Electron capture from Li²⁺ (n = 3) into Ne⁹⁺ (n = 8)

An electron in ℝ³ has H = −½Δ − 10/r_A − 3/r_B in atomic units, with A and B fixed R apart. In ξ = (r_A+r_B)/R and η = (r_B−r_A)/R, the level 10mσ of NeLi¹²⁺ has axial angular momentum m = 0, no node in ξ and 9 nodes in η, and 11nσ has one more in η (the names are those of the united atom). How close do their energies E come for 20 ≤ R ≤ 30?

Bounds are rounded outwards (lower ones down, upper ones up). Percentages and the tables' bounds on the gap come from the printed numbers.

A's n = 8 parabolic state with n₁ = 0, n₂ = 7 has E ≈ −25/32 − 3/R − 126/(5R²) − 5544/(25R³), and B's n = 3 state with n₂ = 2 has E ≈ −1/2 − 10/R − 30/R² − 80/R³. To order 1/R these uncertified curves meet at 7/(9/32) = 24.9, and with all their terms at 24.8. Their combinations have 7 + 2 = 9 or 10 nodes in η.

With E = −2p²/R², 2r_Ar_B(H−E) is the sum of X = −∂(ξ²−1)∂ + p²(ξ²−1) − 13Rξ on ξ > 1 and Y = −∂(1−η²)∂ + p²(1−η²) − 7Rη on |η| < 1. Both levels use X's lowest eigenvalue α, with Y's tenth or eleventh β. Those never coincide, so 10mσ and 11nσ can't cross. As α + β grows with p and vanishes at a level, the level is above a trial energy exactly when α + β > 0 there. On Laguerre and Legendre series, X and Y are diagonal plus a sum of squares. Dropping the squares beyond a cut gives exact floors under α and β, and zeroing the coefficients beyond it gives ceilings.
At R = 24.5 and p = 17.1, 10mσ has α ≤ −293.9 and β ≤ 293.5, so α + β ≤ −0.4, and 11nσ has α ≥ −294.0 and β ≥ 294.9, so α + β ≥ 0.9. In Y, 292.4(1−η²) − 171.5η crests at η = −0.29 with the value 317.5, 24.0 above 10mσ's β ≈ 293.5, so the electron has to tunnel from B to A.

At 24.5, cuts at N Laguerre and L Legendre terms give:
N | L | 10mσ | 11nσ | apart by at least | time
2 | 16 | [−3.02, −0.96] | [−1.93, −0.85] | overlap | 10 ms
2 | 18 | [−1.56, −0.97] | [−1.51, −0.89] | overlap | 10 ms
2 | 20 | [−1.23, −0.97] | [−1.19, −0.93] | overlap | 10 ms
2 | 23 | [−1.016, −0.973] | [−1.007, −0.965] | overlap | 20 ms
3 | 26 | [−0.97689, −0.97628] | [−0.96854, −0.96815] | 0.00774 | 20 ms
4 | 29 | [−0.97639, −0.97637] | [−0.96821, −0.96820] | 0.00816 | 10 ms

From 20 to 30 the two trade places. The last column has each one's probability (uncertified) of being on B's side of the crest in Y's potential.
R | 10mσ | 11nσ | gap ≤ | on B
20 | [−1.109, −1.108] | [−1.040, −1.039] | 0.070 | 0.77, 0.25
22 | [−1.041, −1.040] | [−1.008, −1.007] | 0.034 | 0.79, 0.21
23.8 | [−0.991, −0.990] | [−0.980, −0.979] | 0.012 | 0.62, 0.37
24.5 | [−0.976381, −0.976380] | [−0.968203, −0.968202] | 0.00818 | 0.27, 0.72
25 | [−0.969, −0.968] | [−0.959, −0.958] | 0.011 | 0.08, 0.91
27 | [−0.947, −0.946] | [−0.920, −0.919] | 0.028 | <0.01, >0.99
30 | [−0.923, −0.922] | [−0.873, −0.872] | 0.051 | <0.01, >0.99

A table says nothing between its rows, but the product RE falls as R grows, by the virial theorem. So on a stretch [x, y] the gap is at least (y × 11nσ's floor at y − x × 10mσ's ceiling at x)/y. For instance,
on [28.5, 30], (28.5×0.933 − 30×0.873)/30 ≥ 0.0133;
on [27.5, 28.5], (27.5×0.941 − 28.5×0.895)/28.5 ≥ 0.0129;
on [26.7, 27.5], (26.7×0.949 − 27.5×0.911)/27.5 ≥ 0.0103;
on [24.56, 24.68], (24.56×0.9753 − 24.68×0.9649)/24.68 ≥ 0.00565;
on [24.45, 24.56], (24.45×0.9772 − 24.56×0.9671)/24.56 ≥ 0.00572;
on [24.34, 24.45], (24.34×0.9793 − 24.45×0.9692)/24.45 ≥ 0.00569;
on [21.1, 22.2], (21.1×1.069 − 22.2×1.005)/22.2 ≥ 0.0110;
on [20, 21.1], (20×1.108 − 21.1×1.023)/21.1 ≥ 0.0272.
22 stretches prove a gap of at least 0.00500, 45 stretches (1.1 s) prove 0.00750, and 87 stretches (1.9 s) prove 0.00800. So the least gap is in [0.00800, 0.00818], which fixes it to 2.3%; its top end is 1.6% of Li²⁺'s n = 3 binding energy.

The slopes of the two series differ by 7/R² + 9.6/R³ − 425/R⁴ = 0.0111 at R = 24.5. With that, Landau–Zener theory (no bound) gives even odds of capture in one passage at the radial speed π(0.00818)²/(2 ln 2 × 0.0111) = 0.014.